Enclosing the natural occupation numbers of H₂CSc⁺

H₂CSc⁺ is planar (yz), with C–Sc in that order along the twofold axis z. It has C–H = 1.11 Å, C–Sc = 1.86 Å and ∠HCSc = 124°. Ĥ is the Coulomb Hamiltonian of 6 electrons (22 more are frozen) in 11 orbitals: 3b₂² 8a₁² 3b₁² of Hartree–Fock (RHF) in def2-TZVP, and the 8 virtual combinations closest to the MINAO space. Its rounded integrals define a finite-basis problem, not the continuum one. Energies are in mEh, with totals counted from E(RHF) = −798.468 Eh. The Fock levels are 3b₂ −693 (58% on C), 8a₁ −575 (63% on C), 3b₁ −461 (54% on C), 9a₁ −178 (98% on Sc), 1a₂ −65, 10a₁ −65, 4b₂ −46 (94% on Sc), 4b₁ 0.4 (55% on Sc), 11a₁ 51 (71% on Sc), 12a₁ 421 (54% on H) and 5b₂ 468 (55% on H). Percentages are uncertified weights of orbitals on sets of like atoms and, below, of vectors in excitations i → a of the RHF determinant (only the largest are listed).

ψ is the lowest of 2361 ¹A₁ states (in C₂v), and n₁ ≥ … ≥ n₁₁ are the eigenvalues of its spin-summed one-electron density matrix. Given sharp floors L under its energy and β under the next level, bound them from the energies E and occupations of trial states φ: configuration interaction truncated by excitation rank. Bounds are rounded outwards. Widths are taken from the printed bounds; other table entries, intermediate steps and diagnostics use unrounded values.

As an exception, sums of occupations come from their rounded bounds. The margin (±) from Weyl's inequality is rounded up.

The second ¹A₁ level (50% 8a₁ → 10a₁), rounded down, is β = 58. A verified Cholesky factorization of Ĥ − β plus a rank-one term proves that only ψ lies below it (this step needs the whole matrix, and is not timed below). A converged Temple bound gives L ≈ −83.997. By Eckart, the angle between φ and ψ has sin²θ ≤ (E − L)/(β − L). Half of any orbital's occupation is a probability, sin²α, and no measurement separates two states by more than their angle, so α moves by at most θ. By min–max this holds for each n_k.

CISD lies 6.4062 above L, so θ ≤ arcsin √(6.4062/141.997) ≈ 0.2141. Its n₄ = 0.0969 has α = 0.2219, so ψ's lies between 2 sin²(0.2219 − θ) and 2 sin²(0.2219 + θ), in [0.0001, 0.3566]. Its n₃ = 1.9009 has α = 1.3463, so ψ's lies between 2 sin²(1.3463 − θ) and 2 sin²(1.3463 + θ), in [1.639, 2]. Weyl's inequality with the trace distance gives only n₄ = 0.0969 ± 0.425, which does not even prove it positive. The last column divides by the uncertified true n₄ = 0.113.
φ | dimension | ms to find φ | E − L | θ ≤ | true θ (uncertified) | n₃ of φ | of ψ | n₄ of φ | of ψ | width/n₄
RHF | 1 | <0.1 | 84.0 | 0.878 | 0.32 | 2 | [0.816, 2] | 0 | [0, 1.184] | 10
CISD | 95 | 0.6 | 6.41 | 0.215 | 0.071 | 1.9009 | [1.639, 2] | 0.0969 | [0.0001, 0.3566] | 3.2
CISDT | 446 | 10 | 3.08 | 0.148 | 0.044 | 1.8941 | [1.724, 1.986] | 0.1024 | [0.012, 0.270] | 2.3
CISDTQ | 1273 | 180 | 0.185 | 0.0361 | 0.0091 | 1.8839 | [1.847, 1.916] | 0.1123 | [0.081, 0.148] | 0.59
CISDTQ5 | 2035 | 890 | 0.0198 | 0.0119 | 0.0026 | 1.8833 | [1.872, 1.895] | 0.1128 | [0.102, 0.124] | 0.19

With CISDTQ5's θ ≤ 0.0119:
occupation | φ's natural orbital | in φ | α | in ψ
n₁ | 100% 3b₂ | 1.9776 | 1.4648 | [1.9723, 1.9824]
n₂ | 100% 8a₁ | 1.9466 | 1.4066 | [1.938, 1.954]
n₃ | 100% 3b₁ | 1.8833 | 1.3269 | [1.872, 1.895]
n₄ | 100% 4b₁ | 0.1128 | 0.2398 | [0.102, 0.124]
n₅ | 94% 11a₁ | 0.0449 | 0.1504 | [0.038, 0.053]
n₆ | 88% 5b₂ | 0.0153 | 0.0876 | [0.0114, 0.0198]
n₇ | 91% 12a₁ | 0.0077 | 0.0622 | [0.0050, 0.0110]
n₈ | 88% 4b₂ | 0.0074 | 0.0609 | [0.0048, 0.0106]
n₉ | 65% 9a₁ | 0.0022 | 0.0335 | [0.0009, 0.0042]
n₁₀ | 100% 1a₂ | 0.0016 | 0.0282 | [0.0005, 0.0032]
n₁₁ | 68% 10a₁ | 0.0005 | 0.0157 | [0, 0.0016]

The weak occupations, from n₄ on, add up to [0.162, 0.228], while 6 less the others gives [0.168, 0.218]. Between 0.02 and 1.98, a common rule for choosing active orbitals, lie n₂ to n₅, and n₁ remains undecided. Lowering L by 0.1 would widen n₄ to [0.087, 0.142], by 1 to [0.047, 0.204] and by 10 to [0, 0.459].

Varying C–Sc, with new orbitals, CISDTQ5 gives:
C–Sc | E − L | β − L | θ ≤ | n₃ of φ | of ψ | n₄ of φ | of ψ
1.60 Å | 0.0122 | 166 | 0.00857 | 1.9396 (3b₁) | [1.933, 1.946] | 0.0572 (4b₁) | [0.051, 0.064]
1.86 Å | 0.0198 | 142 | 0.0119 | 1.8833 (3b₁) | [1.872, 1.895] | 0.1128 (4b₁) | [0.102, 0.124]
2.00 Å | 0.0277 | 126 | 0.0149 | 1.8395 (3b₁) | [1.823, 1.856] | 0.1557 (4b₁) | [0.140, 0.172]
2.20 Å | 0.0393 | 102 | 0.0197 | 1.7712 (3b₁) | [1.745, 1.796] | 0.2217 (4b₁) | [0.197, 0.248]

So n₄ rises at each step from 1.60 Å to 2.20 Å.